A donor in a prolate valley and a parabolic well

The masses along x, y and z are 1, 1 and 20. In effective atomic units H = ½p_x² + ½p_y² + 0.025p_z² + 0.225z² − 1/r. Enclose E, the second level with L_z = m = 0 and even parity under z → −z, in the 3D continuum.

Bounds are rounded outwards (lower ones down, upper ones up). Gaps and percentages come from the printed numbers.

Without the attraction the spectrum starts at E₀ = 0.075, the zero-point energy of the well.

Lowering every inverse mass to 0.05 and dropping the harmonic term leaves a Coulomb level with n = 2, so E ≥ −1/(2·0.05·2²) ≥ −2.5000.

To prove E ≥ ε, show that H − ε has at most one negative eigenvalue. For a share t of the kinetic energy, write H − ε = [t(p² + λ²)/2 − 1/r] + W. The bracket is diagonal in the Sturmians, which are Coulomb functions with the common exponent λ and ⟨1/r⟩ = 1. Its entries are tλn − 1, with n = radial nodes + ℓ + 1, so only the first few are negative. W is a sum of squares ‖Xψ‖². Projecting each Xψ on a few Sturmians can only lower it, and leaves a finite matrix (Bazley–Fox).

Take t = 0.05, λ = 6.9 and ε = −1.1903, so that W = 0.475(p_x² + p_y²) + 0.225z² + 0.00005. Drop the last term, which is positive. Let c₁ to c₈ be ψ's coefficients on (nℓ) = 1s, 2s, 3s, 3d, 4s, 4d, 5s, 5d. The bracket is nonnegative on all others, and on these it gives
  −0.655c₁² − 0.31c₂² + 0.035c₃² + 0.035c₄² + 0.38c₅² + 0.38c₆² + 0.725c₇² + 0.725c₈².
Projected on n ≤ 3, the term in p_x² + p_y² adds
  1.967(c₁ + (√2/3)c₂ − (√3/3)c₃ + (√6/3)c₄ − (1/3)c₅ + (1/3)c₆)²
  + 2.185(c₂ − (√2/2)c₅ + (√2/2)c₆)².
The term in z² adds
  6.849e-4(c₁ − (3√2/2)c₂ + √3 c₃ + √6 c₄ − (1/2)c₅ − c₆)²
  + 0.001712(c₂ − √6 c₃ − (4√3/5)c₄ + (3√2/2)c₅ + (9√2/5)c₆ − (√10/5)c₇ − (2√7/5)c₈)².
The sum has the diagonal 1.31, 2.32, 0.703, 1.35, 1.70, 1.70, 0.726, 0.727. Eliminating c₈ down to c₁ gives the pivots 0.727, 0.726, 1.70, 0.704, 1.16, 0.078, 0.016, −0.621. With only one negative pivot, E ≥ −1.1903.

Now every square is projected on n ≤ N + 1 and ℓ ≤ max ℓ + 1. The upper bound is Rayleigh–Ritz's on n ≤ N, with its own λ, and both are checked in interval arithmetic.
N | max ℓ | functions | λ | t | lower | upper | gap/binding | seconds, given λ
2 | 1 | 2 | 7 | 0.048 | −1.3 | 0.50 | 5.4 | 0.03
3 | 2 | 4 | 6.5 | 0.049 | −1.19 | 0.26 | 4.4 | 0.02
5 | 4 | 9 | 5 | 0.049 | −0.74 | −0.02 | 2.2 | 0.03
7 | 6 | 16 | 5 | 0.039 | −0.49 | −0.14 | 1.1 | 0.03
10 | 9 | 30 | 4 | 0.041 | −0.326 | −0.219 | 0.32 | 0.03
14 | 13 | 56 | 5 | 0.024 | −0.270 | −0.2480 | 0.067 | 0.03
20 | 17 | 108 | 5 | 0.023 | −0.2581 | −0.2544 | 0.011 | 0.04
28 | 21 | 198 | 6 | 0.016 | −0.25626 | −0.25556 | 0.0021 | 0.07
40 | 27 | 378 | 8 | 0.0098 | −0.255890 | −0.255796 | 2.8e-4 | 0.2
55 | 35 | 684 | 10 | 0.0064 | −0.255838 | −0.255818 | 6.0e-5 | 0.6
λ and t are only roughly tuned in each row, so a row can do worse than an earlier bound. The binding energy obeys 0.330818 ≤ E₀ − E ≤ 0.330838, and relative gaps use its lower end. The earlier lower bounds fall short of the best upper one by 678% (heaviest mass) and 282% (the worked projection).

At N = 28 and ε = −0.25626, W = 0.492(p_x² + p_y²) + 0.017|p_z − 3iz|² + 0.072z² + 0.01926. Without the term in p_x² + p_y², the bound is −5.6; without |p_z − 3iz|², the bound is −0.51; without z², the bound is −0.291.

Keeping only the lowest angular momenta, at N = 28 and the same λ, with t searched afresh:
max ℓ | its weight in ψ at N = 55 (uncertified) | lower | upper
0 | 0.5192 | −0.95 | 0.40
2 | 0.2549 | −0.62 | 0.03
4 | 0.1258 | −0.44 | −0.12
6 | 0.0577 | −0.337 | −0.193
8 | 0.0249 | −0.288 | −0.226

The best Ritz function's moments (uncertified) are ⟨1/r⟩ ≈ 0.913, ⟨x² + y²⟩ ≈ 3.58, ⟨z²⟩ ≈ 0.446, ⟨p_x² + p_y²⟩ ≈ 0.639 and ⟨p_z²⟩ ≈ 9.50.

Other levels, bounded the same way:
sector | level | lower | upper | level − E ≥ | ≤
m = 1, even in z | 1 | −0.13423 | −0.13399 | 0.12158 | 0.12185
m = 0, even in z | 1 | −1.04229 | −1.04224 | −0.78648 | −0.78640

Varying the coefficient of z²:
coefficient of z² | E₀ | binding at least | at most
0.036 | 0.03 | 0.38898 | 0.38903
0.144 | 0.06 | 0.35469 | 0.35477
0.225 | 0.075 | 0.33081 | 0.33084
0.576 | 0.12 | 0.25513 | 0.25576